Barta's bound for the XY model on a 9-site fragment of the face-centred cubic lattice

For 9 spins 1/2, H = Σ (−SᵢˣSⱼˣ − SᵢʸSⱼʸ) over 11 bonds: 1–2, 1–3, 2–3, 3–4, 4–6, 4–7, 5–8, 5–9, 6–7, 6–9, 8–9. Bound the lowest energy E with total Sᶻ = 1/2, and the step from E to the lowest energy with Sᶻ = 3/2.

Bounds are rounded outwards (lower ones down, upper ones up) unless marked “about”, and the stars' minima are rounded down. Errors and the step's range come from the printed bounds.

Every exchange element is −1/2, though the graph has odd loops, so E ≥ min Hψ/ψ for any ψ > 0 on the 126 configurations with 4 spins down. If a counts antiparallel bonds, ψ = 1 has Hψ/ψ = −0.5a. As a is at most 8 and averages 11×2×4×5/(9×8) = 55/9, −4 ≤ E ≤ −3.055.

Take ψ = tᵃ with t = 1.18. Exchanging an antiparallel bond's spins adds −½t^(the change in a) to the diagonal energy. The worst configuration at each a:
a | configurations | down spins of the worst | Hψ/ψ
8 | 22 | {1,4,5,6} | −½(4 + 4t⁻¹) ≥ −3.695
7 | 40 | {3,4,5,9} | −½(3t + 3 + t⁻¹) ≥ −3.694
6 | 29 | {3,4,5,8} | −½(t² + 5t) ≥ −3.647
5 | 12 | {1,2,6,7} | −½(t² + 3t + 1) ≥ −2.967
4 | 13 | {1,4,6,7} | −½(t⁴ + t² + 1 + t⁻¹) ≥ −2.590
3 | 8 | {3,4,6,7} | −½(t⁴ + 2t) ≥ −2.150
2 | 2 | {1,2,3,4} | −½(t² + t) ≥ −1.287
So E ≥ −3.695. Raising t worsens the row a = 7, and lowering it a = 8. Numerically, those values of a hold 46% and 35% of the true state's weight.

For comparison, a star of d bonds with Sᶻ = m has its lowest level at −Δ/4 − ½√((d+1)²/4 + (Δ² − 1)m²) if |m| ≤ (d − 1)/2, where Δ = 0 is the zz coupling. Its polarized states, at Δd/4, lie higher. H is half the sum of the stars of 2 and 3 bonds around every site, with the minima −½√(1.5² − 1×0.5²) and −4/4, so E ≥ ½(−5×0.708 − 4×1) = −3.77.

The eigenvector certifies −3.43375 ≤ E ≤ −3.43374. Barta's and Rayleigh's bounds, each optimized, with parameters counted after symmetry and errors relative to that upper end:
  tᵃ (1 parameter): −3.695 (7.6%) and −3.346 (2.6%)
  a factor per bond and site (8 parameters): −3.565 (3.8%) and −3.419 (0.43%)
  + pairs at distance 2 (11 parameters): −3.456 (0.65%) and −3.43280 (0.027%)
  + all pairs (12 parameters): −3.455 (0.62%) and −3.43284 (0.026%)
Rayleigh's best t is about 1.319, and at its unrounded value Barta's bound is about −4.2.

With 3 spins down, such functions give [−3.22, −3.17414]. So by them alone the step lies between −3.22 + 3.43284 = 0.21284 and −3.17414 + 3.455 = 0.28086. That sector's eigenvector certifies [−3.17427, −3.17426], and the two eigenvectors narrow the difference to [0.25947, 0.25949].